Relaxation rate of a birth–death process with stimulated and spontaneous emission

A count n = 0, 1, 2, … rises by one at rate b(n) = 6(n + 1) (stimulated and spontaneous emission) and falls by one at rate d(n) = 0.5n(n + 4) (recombination with an excess partner). Bound the generator's gap Δ, with no cut-off on n.

Bounds are rounded outwards (lower ones down, upper ones up), and the constant B in Hardy's inequality is rounded up. Percentages come from the printed bounds.

For any observable f, the differences f(n+1) − f(n) decay under a tridiagonal matrix whose row n is −d(n), a(n) = b(n) + d(n+1), −b(n+1). Constants drop out, so its lowest level is Δ. A positive trial vector with successive ratios v(n) gives Chen's Barta-type bound Δ ≥ inf κ(n), κ = a(n) − d(n)/v(n−1) − b(n+1)v(n).
With v = 1, κ = n − 3.5, and runs −3.5, −2.5, −1.5, −0.5, 0.5, 1.5, …. Its least value is at n = 0, and gives no bound.

From π(n+1)/π(n) = b(n)/d(n+1), the equilibrium π runs 0.0053, 0.0128, 0.0255, 0.0438, 0.0657, 0.0876, 0.1051, 0.1146, 0.1146, 0.1058, 0.0907, 0.0726, 0.0544, 0.0384, 0.0256, 0.0162, 0.0097, 0.0055, 0.0030, …, with median 8. Hardy's inequality gives Δ ≥ 1/(4B), where B is the largest product of a tail's probability and the resistance Σ1/(πb) between it and the median. From the unrounded π, the largest on each side are 0.00532 × 42.2 for n ≤ 0 and 0.228 × 0.486 for n ≥ 11. So Δ ≥ 1/(4 × 0.225) ≥ 1.11.

To force κ ≥ x, take p(n) = b(n+1)v(n) from the pivots p(n) = a(n) − x − b(n)d(n)/p(n−1):
n | b | d | a | p at x = 2.95, rounded down | at 2.96, up
0 | 6 | 0 | 8.5 | 5.55 | 5.54
1 | 12 | 2.5 | 18 | 9.6445 | 9.6249
2 | 18 | 6 | 28.5 | 14.351 | 14.32
3 | 24 | 10.5 | 40 | 19.49 | 19.443
4 | 30 | 16 | 52.5 | 24.921 | 24.853
5 | 36 | 22.5 | 66 | 30.547 | 30.449
6 | 42 | 30 | 80.5 | 36.302 | 36.16
7 | 48 | 38.5 | 96 | 42.143 | 41.934
8 | 54 | 48 | 112.5 | 48.045 | 47.729
9 | 60 | 58.5 | 130 | 53.993 | 53.5
10 | 66 | 70 | 148.5 | 59.983 | 59.185
11 | 72 | 82.5 | 168 | 66.021 | 64.677
12 | 78 | 96 | 188.5 | 72.131 | 69.765
13 | 84 | 110.5 | 210 | 78.367 | 73.994
14 | 90 | 126 | 232.5 | 84.846 | 76.285
15 | 96 | 142.5 | 256 | 91.816 | 73.713
16 | 102 | 160 | 280.5 | 99.803 | 56.141
17 | 108 | 178.5 | 306 | 109.88 | −40.345
18 | 114 | 198 | 332.5 | 124.12 | –
19 | 120 | 218.5 | 360 | – | –
As p(18) ≥ b(19), continue with v = 1. Then κ(19 + j) − 2.95 ≥ j + 12.55 ≥ 0, so Δ ≥ 2.95. The pivot −40.345 shows that a finite block has a level at or below 2.96, so Δ ≤ 2.96.

The same two tests, with x optimized:
pivots kept | tail v | Δ ≥ | Δ ≤ | width over the best upper bound | seconds
4 | 1 | none | 4.39 | – | 0.02
7 | 1 | 1.09 | 3.58 | 84% | 0.01
11 | 1 | 2.68 | 3.16 | 16% | 0.01
14 | 1 | 2.913 | 3.014 | 3.4% | 0.01
18 | 1 | 2.9496 | 2.9586 | 0.30% | 0.02
21 | 1 | 2.95150 | 2.95248 | 0.033% | 0.02
25 | 1 | 2.95166 | 2.95170 | 0.0014% | 0.02

So 2.95166 ≤ Δ ≤ 2.95170, a width of 0.0014% of the upper bound. Hardy reaches 38% of that bound. The test function n has ⟨b⟩/Var n ≈ 54.1/11.8, about 1.55 times that bound (uncertified).